Casimir bounds for V₆ as a sawtooth ring of 3 triangles

All 6 sites are V⁴⁺ (s = 1/2). H = Σ J Sᵢ·Sⱼ over 9 bonds (model values, cm⁻¹):
J = 120 on 1–2, 1–3, 1–5, 1–6, 2–3, 3–4, 3–5, 4–5, 5–6
Bound E₀, the lowest of its 64 energies, by splitting H into solvable pieces.

Bounds are rounded outwards (lower ones down, upper ones up). Gaps come from the printed bounds.

If H is a sum of pieces, E₀ is at least the sum of their lowest eigenvalues. S(A) sums the spins on the sites A, so S(A)² = Σ s(s+1) + 2Σ Sᵢ·Sⱼ. Two such spins of sizes a and b, coupled to c (written a ⊗ b → c), have S(A)·S(B) = [c(c+1) − a(a+1) − b(b+1)]/2. Images are under the 6 symmetries generated by (2 6)(3 5) and (1 3)(4 6).

Minimizing each bond, E₀ ≥ −9×120×(1/2)×(1/2 + 1) = −810. That would need S₁·S(2,3,5,6) = −4×0.75 = −3, below its minimum −1.5.

A star is a site with some of its neighbours. A linear program shares the couplings among stars:
  60 S₁·S(2,3,6) ≥ −60×(1/2)×(3/2 + 1) = −75; likewise S₁·S(2,5,6), S₃·S(1,2,4), S₃·S(2,4,5), S₅·S(1,4,6) and S₅·S(3,4,6)
Pairs in several pieces get their full J: 2×60 = 120 on 1–2, 1–3 (and pairs equivalent by symmetry). So E₀ ≥ −6×75 = −450. No weights do better: ⟨Sᵢ·Sⱼ⟩ = −0.5 on 1–2, 1–6, 2–3, 3–4, 4–5, 5–6; −0.25 on 1–3, 1–5, 3–5 obeys all such inequalities at this energy. But it makes S(1,2,3)² = 2.25 + 2×(−2×0.5 − 0.25) = −0.25, below its minimum 0.75.

Adding triangles:
  60 S(1,2,3)² ≥ 60×(1/2)×(3/2) = 45; likewise S(1,5,6)² and S(3,4,5)²
Subtract the squares' s(s+1) terms, 540×0.75 = 405. So E₀ ≥ 3×45 − 405 = −270.

Any state's mean energy bounds E₀ from above. A collinear state with 2, 5 down frustrates 1–3, 1–6, 3–4 and gives −6×30 + 3×30 = −90. In a coupled state Sᵢ acts as gᵢS(A) (projection theorem), with g = 1 at first. Joining A to B adds the energy K times the product S(A)·S(B), where K = Σ J gᵢgⱼ over the bonds between them:
  S₂ with S₃, 1/2 ⊗ 1/2 → 0: product (0 − 0.75 − 0.75)/2 = −0.75, K = 120, energy −90.
  S₄ with S₅, 1/2 ⊗ 1/2 → 0: product (0 − 0.75 − 0.75)/2 = −0.75, K = 120, energy −90.
  S₁ with S₆, 1/2 ⊗ 1/2 → 0: product (0 − 0.75 − 0.75)/2 = −0.75, K = 120, energy −90.
So E₀ ≤ −3×90 = −270, with S = 0.

method | certified E₀ | relative gap to −270.00
9 bonds | ≥ −810.00 | 200%
+ 36 stars | ≥ −450.00 | 67%
+ 4 triangles | ≥ −270.00 | 0
SDP, ⟨O†O⟩ ≥ 0 for O linear in the spins (4 moments, <0.1 s) | ≥ −405.01 | 50%
SDP, O quadratic (14 moments, <0.1 s) | ≥ −270.001 | <0.001%
collinear | ≤ −90.00 | 67%
coupled | ≤ −270.00 | 0

The bounds meet: E₀ = −270 cm⁻¹ exactly, and the coupled state minimizes every piece of the last split at once.